The saturation field of a spin-½ Heisenberg strip with three sites, three squares and five pentagons per cell

Each cell n ∈ ℤ has spins aₙ, bₙ and cₙ of length ½ (ħ = 1), and

H = H₀ − h Sᶻ_total, with H₀ = Σₙ [aₙ·bₙ + aₙ·cₙ + aₙ·bₙ₊₁ + bₙ·cₙ₊₁ + cₙ·aₙ₊₁ + cₙ·aₙ₊₂].

Bracket h_sat, the least h at which the polarized state is a ground state.

Upper bounds are rounded up.

The polarized state has ⟨H₀⟩ = 1.5 per cell. A magnon (one spin lowered by a step) of momentum k costs an eigenvalue of h + T, where the Hermitian matrix T has

T_aa = −2.5, T_bb = −1.5, T_cc = −2, T_ab = 0.5 (1 + e^(ik)), T_ac = 0.5 (1 + e^(−ik) + e^(−2ik)), T_bc = 0.5 e^(ik).

With u = cos k, det(h + T) = h³ − 6h² − u²h − 1.5uh + 10.75h + 2u⁴ + 2u³ + 0.5u² + 1.25u − 5.75. This is h(h² − 6h + 8.25) at k = 0 and (h − 2)(h² − 4h + 3.25) at k = π. Over all k, the largest root in h occurs at k ≈ 0.144π. Below it a magnon lowers the energy, so h_sat ≥ h₁ ≈ 3.884977.

For each spin let ν = ½ − Sᶻ and β = S⁺. Then, summing the quadratic form over sites, H = const + β†(h + T)β + V, with

V = Σₙ [ν(aₙ)ν(bₙ) + ν(aₙ)ν(cₙ) + ν(aₙ)ν(bₙ₊₁) + ν(bₙ)ν(cₙ₊₁) + ν(cₙ)ν(aₙ₊₁) + ν(cₙ)ν(aₙ₊₂)].

Every part is nonnegative at h₁, so h_sat = h₁ exactly.

For comparison, H is the sum of the translates of

K = (1/2) (a₁·b₁ + a₂·b₂ + a₁·c₁ + a₂·c₂ + c₁·a₂ + c₂·a₃) + a₁·b₂ + b₁·c₂ + c₁·a₃ − h[(1/3) (aᶻ₁ + aᶻ₂ + aᶻ₃) + (1/2) (bᶻ₁ + bᶻ₂ + cᶻ₁ + cᶻ₂)],

whose polarized state lies below all its states with 1, 2, 3 and 4 magnons beyond h ≈ 4.1923, 3.748, 3.194 and 2.502 respectively (no larger number needs more than the highest of these), so h_sat ≤ 4.193. Adding to K the best terms that cancel between translates gives 3.88498.

With coupling g on cₙ·aₙ₊₂, the cluster c₁…b₄ confirms each h₁ as h_sat to 0.00001:

g | h₁ | reached at
−1 | 2.9195 | k ≈ 0.474π
0.25 | 3.3022 | k ≈ 0.250π
0.5 | 3.4781 | k ≈ 0.210π
1.5 | 4.3405 | k ≈ 0.064π
2 | (7 + √7)/2 ≈ 4.8229 | k = 0
3 | (8 + √13)/2 ≈ 5.8028 | k = 0